Young-diagram inequalities for the SU(3) tetramerized chain

For each n ∈ ℤ, the sites aₙ, bₙ, cₙ and dₙ have three states (colours), P swaps two sites, and

H = Σₙ [2 [P(aₙ, bₙ) + P(bₙ, cₙ) + P(cₙ, dₙ)] + P(dₙ, aₙ₊₁)].

Bound the ground-state energy per cell, e, in exact rationals.

Bounds and percentage ranges are rounded outwards (lower ends down, upper ends up), but values after ≈ are rounded to the nearest. The gap and percentages come from the printed bounds.

Averaged over n, let x = ⟨P(aₙ, bₙ) + P(cₙ, dₙ)⟩/2, y = ⟨P(bₙ, cₙ)⟩ and z = ⟨P(dₙ, aₙ₊₁)⟩, so that e = 4x + 2y + z. A block here is two groups of sites, with one coupling inside each and one between them. The sum P(A) of all swaps in a group equals Σ(column − row) over the boxes of its Young diagram, which has at most three rows and is written by row lengths. The swaps across are P(A; B) = P(A ∪ B) − P(A) − P(B), and α⊗β → γ gives the diagrams of A, B and A ∪ B. A block's lowest level, averaged over its images under the lattice's symmetries, is a linear inequality on the means, and a linear program combines these.

Single bonds give x ≥ −1, y ≥ −1 and z ≥ −1, so e ≥ −4 − 2 − 1 = −7. Such blocks of three, four, five or six gain nothing in x, y and z alone.

Bring in the uncoupled p = ⟨P(aₙ, cₙ) + P(bₙ, dₙ)⟩/2, which must cancel in the end:
- 2P(a₁, c₁; b₁) − P(a₁, c₁) is least for [11]⊗[1] → [111], at 2(−3 + 1) − (−1) = −3, tied with [2]⊗[1] → [21], so 2x + 2y − p ≥ −3.
- P(a₁, d₁; b₁, c₁) is least for [11]⊗[2] → [211], at −2 + 1 − 1 = −2, tied with [2]⊗[11] → [211] and [2]⊗[2] → [22], so x + p ≥ −1.
Then e = x + (2x + 2y − p) + (x + p) + z ≥ −1 − 3 − 1 − 1 = −6. An optimal point is x = −1, y = −1/2, z = −1, p = 0.

Bring in the uncoupled q = ⟨P(cₙ, aₙ₊₁) + P(dₙ, bₙ₊₁)⟩/2, which must cancel in the end:
- 2P(c₁, a₂; d₁) − P(c₁, a₂) is least for [11]⊗[1] → [111], at 2(−3 + 1) − (−1) = −3, tied with [2]⊗[1] → [21], so 2x + 2z − q ≥ −3.
- P(c₁, b₂; d₁, a₂) is least for [11]⊗[2] → [211], at −2 + 1 − 1 = −2, tied with [2]⊗[11] → [211] and [2]⊗[2] → [22], so x + q ≥ −1.
- P(b₁, a₂; c₁, d₁) is least for [11]⊗[2] → [211], at −2 + 1 − 1 = −2, tied with [2]⊗[11] → [211] and [2]⊗[2] → [22], so y + z + p + q ≥ −2.
Then e = (19/20)(2x + 2y − p) + (9/20)(2x + 2z − q) + (17/20)(x + p) + (7/20)(x + q) + (1/10)(y + z + p + q) ≥ −57/20 − 27/20 − 17/20 − 7/20 − 1/5 = −28/5 = −5.6. An optimal point is x = −4/5, y = −4/5, z = −4/5, p = −1/5, q = −1/5.

All two-group blocks of up to six among seven consecutive sites (ordered a₁, b₁, c₁, d₁, a₂, …), with 15 unknowns, stay at −28/5. The uncoupled p and q were picked with hindsight, by trying subsets of the means in this program's certificate.

From above, take products of antisymmetrized blocks. A swap is −1 inside one, and between blocks its mean is the chance of equal colours. Periods of 1, 2 and 3 cells were searched.
- Single sites, repeated every cell: give colour 1 to a₁, c₁ and colour 2 to b₁, d₁. Then x = 0, y = 0 and z = 0, so e ≤ 0.
- Pairs, repeated every cell: antisymmetrize a₁b₁ in colours {1, 2} and c₁d₁ in colours {1, 3}. Then x = −1, y = 1/4 and z = 1/4, so e ≤ −13/4 = −3.25.
- Up to three sites, repeated every three cells: antisymmetrize a₁b₁c₁ in a singlet, d₁a₂b₂ in a singlet, c₂d₂a₃ in a singlet and b₃c₃d₃ in a singlet. Then x = (−4×1 + 2×1/3)/6 = −5/9, y = (−2×1 + 1/3)/3 = −5/9 and z = (−2×1 + 1/3)/3 = −5/9, so e ≤ −35/9 ≈ −3.8889.

Numerically, weighted clusters of 9 sites certify e ≥ −5.178 (0.4 s for the best cluster tried), and a matrix-product state of bond dimension 32 certifies e ≤ −5.034 (2 s). The gap between the rational bounds −28/5 and −35/9 is 1.71, about 23% of the best upper bound's depth below the infinite-temperature energy of 7/3. By the numerical bounds, the rational lower bound's own error is 24 to 34% of that gap.

The matrix-product state has x = −0.7880, y = −0.7235, z = −0.4354, p = −0.0829 and q = 0.1876 (uncertified). Its excess over −28/5, which includes its own error, is the sum of each inequality's slack times its multiplier:

inequality | slack | multiplier | product
2x + 2y − p ≥ −3 | 0.0599 | 19/20 | 0.0569
2x + 2z − q ≥ −3 | 0.3656 | 9/20 | 0.1645
x + p ≥ −1 | 0.1291 | 17/20 | 0.1097
x + q ≥ −1 | 0.3996 | 7/20 | 0.1399
y + z + p + q ≥ −2 | 0.9458 | 1/10 | 0.0946

These products, from the rounded means, add up to 0.5656.